Uncertainty principles compared for a Coulomb potential with a 1/r³ core in two dimensions

(a) A particle in two dimensions has H = −∇² + V with V = 1/(2r³) − 4/r (ħ²/2m = 1). E₀ is its lowest energy with angular momentum ℓ = 2. Find which inequalities for the kinetic energy T bound E₀, and how well.
(b) As in (a), with V = 1/r³ − 4/r.
(c) As in (a), with V = 9/r³ − 4/r.

Bounds are rounded outwards (lower ones down, upper ones up). Gaps and percentages come from the rounded numbers as printed.

(a) Writing ψ = r²e^(2iθ)f(r) makes f a radial function in 6 dimensions, with ∇²f = f″ + 5f′/r and weight r⁵.

The radial field r^q has divergence (q + 5)r^(q − 1), so Cauchy–Schwarz gives 4T⟨r^(2q)⟩ ≥ (q + 5)²⟨r^(q − 1)⟩². The power means ⟨r^k⟩^(1/k) grow with k.

Hardy, q = −1. T ≥ 4⟨1/r²⟩, so H ≥ U = −4/r + 4/r² + 1/(2r³), and
  r³(U + 160/169) = 160r³/169 − 4r² + 4r + 1/2 = (r − 13/6)²(160r/169 + 4/39) + 1/54 ≥ 0
gives E₀ ≥ −160/169 > −0.94675.

Coulomb, q = 0. With s = 1/⟨1/r⟩, T ≥ 25/(4s²), while ⟨1/r⟩ = 1/s and ⟨1/r³⟩ ≥ 1/s³. So ⟨H⟩ ≥ F = −4/s + 25/(4s²) + 1/(2s³), and
  s³(F + 5/8) = 5s³/8 − 4s² + 25s/4 + 1/2 = (5/8)s(s − 13/4)² + (1/16)(s − 45/16)² + 23/4096 ≥ 0
gives E₀ ≥ −5/8 = −0.625.

Heisenberg, q = 1. With s = √⟨r²⟩, T ≥ 9/s². But ⟨1/r⟩ ≥ 1/s points the wrong way for −4/r, so the minimum of −4/s + 9/s² + 1/(2s³), about −0.4391, is not shown to be a bound. Numerically it lies above E₀.

Upper bound. The mean energy of any trial state is at least E₀. Take f = φ = r^(1/5) e^(−4r/5), so that f′/φ = 1/(5r) − 4/5. Averaging over the normalized φ², ⟨rⁿ⁺¹⟩/⟨rⁿ⟩ = (5n + 32)/8, so ⟨1/r³⟩ = 256/5049, ⟨1/r²⟩ = 32/297 and ⟨1/r⟩ = 8/27. Then
  kinetic = ⟨16/25 − 8/(25r) + 1/(25r²)⟩ = 16/25 − 64/675 + 32/7425 = 272/495
  potential = ⟨−4/r + 1/(2r³)⟩ = −32/27 + 128/5049 = −1952/1683
and E₀ ≤ 272/495 − 1952/1683 = −1712/2805 < −0.61033.

So −0.62500 ≤ E₀ ≤ −0.61033, a gap of 2.4% of the binding energy. Numerically (uncertified) E₀ ≈ −0.610463. On the same scale the lower bounds −0.94675 and −0.62500 miss it by 55% and 2.4%, and the upper by 0.022%.

(b) Hardy, q = −1. T ≥ 4⟨1/r²⟩, so H ≥ U = −4/r + 4/r² + 1/r³, and
  r³(U + 480/529) = 480r³/529 − 4r² + 4r + 1 = (r − 23/10)²(480r/529 + 4/23) + 2/25 ≥ 0
gives E₀ ≥ −480/529 > −0.90738.

Coulomb, q = 0. With s = 1/⟨1/r⟩, T ≥ 25/(4s²), while ⟨1/r⟩ = 1/s and ⟨1/r³⟩ ≥ 1/s³. So ⟨H⟩ ≥ F = −4/s + 25/(4s²) + 1/s³, and
  s³(F + 49/80) = 49s³/80 − 4s² + 25s/4 + 1 = (s − 10/3)²(49s/80 + 1/12) + 2/27 ≥ 0
gives E₀ ≥ −49/80 = −0.6125.

Heisenberg, q = 1. With s = √⟨r²⟩, T ≥ 9/s². But ⟨1/r⟩ ≥ 1/s points the wrong way for −4/r, so the minimum of −4/s + 9/s² + 1/s³, about −0.4340, is not shown to be a bound. Numerically it lies above E₀.

Upper bound. Take f = φ = r^(3/10) e^(−4r/5), so that f′/φ = 3/(10r) − 4/5. Averaging over the normalized φ², ⟨rⁿ⁺¹⟩/⟨rⁿ⟩ = (5n + 33)/8, so ⟨1/r³⟩ = 64/1449, ⟨1/r²⟩ = 16/161 and ⟨1/r⟩ = 2/7. Then
  kinetic = ⟨16/25 − 12/(25r) + 9/(100r²)⟩ = 16/25 − 24/175 + 36/4025 = 412/805
  potential = ⟨−4/r + 1/r³⟩ = −8/7 + 64/1449 = −1592/1449
and E₀ ≤ 412/805 − 1592/1449 = −4252/7245 < −0.58688.

So −0.61250 ≤ E₀ ≤ −0.58688, a gap of 4.4% of the binding energy. Numerically (uncertified) E₀ ≈ −0.587180. On the same scale the lower bounds −0.90738 and −0.61250 miss it by 55% and 4.3%, and the upper by 0.051%.

(c) Hardy, q = −1. T ≥ 4⟨1/r²⟩, so H ≥ U = −4/r + 4/r² + 9/r³, and
  r³(U + 416/675) = 416r³/675 − 4r² + 4r + 9 = (r − 15/4)²(416r/675 + 28/45) + 1/4 ≥ 0
gives E₀ ≥ −416/675 > −0.61630.

Coulomb, q = 0. With s = 1/⟨1/r⟩, T ≥ 25/(4s²), while ⟨1/r⟩ = 1/s and ⟨1/r³⟩ ≥ 1/s³. So ⟨H⟩ ≥ F = −4/s + 25/(4s²) + 9/s³, and
  s³(F + 97/200) = 97s³/200 − 4s² + 25s/4 + 9 = (97/200)s(s − 9/2)² + (73/200)(s − 2857/584)² + 247151/934400 ≥ 0
gives E₀ ≥ −97/200 = −0.485.

Heisenberg, q = 1. With s = √⟨r²⟩, T ≥ 9/s². But ⟨1/r⟩ ≥ 1/s points the wrong way for −4/r, so the minimum of −4/s + 9/s² + 9/s³, about −0.3762, is not shown to be a bound. Numerically it lies above E₀.

Upper bound. Take f = φ = r^(3/2) e^(−3r/4), so that f′/φ = 3/(2r) − 3/4. Averaging over the normalized φ², ⟨rⁿ⁺¹⟩/⟨rⁿ⟩ = 2(n + 9)/3, so ⟨1/r³⟩ = 9/896, ⟨1/r²⟩ = 9/224 and ⟨1/r⟩ = 3/16. Then
  kinetic = ⟨9/16 − 9/(4r) + 9/(4r²)⟩ = 9/16 − 27/64 + 81/896 = 207/896
  potential = ⟨−4/r + 9/r³⟩ = −3/4 + 81/896 = −591/896
and E₀ ≤ 207/896 − 591/896 = −3/7 < −0.42857.

So −0.48500 ≤ E₀ ≤ −0.42857, a gap of 13% of the binding energy. Numerically (uncertified) E₀ ≈ −0.429066. On the same scale the lower bounds −0.61630 and −0.48500 miss it by 44% and 13%, and the upper by 0.12%.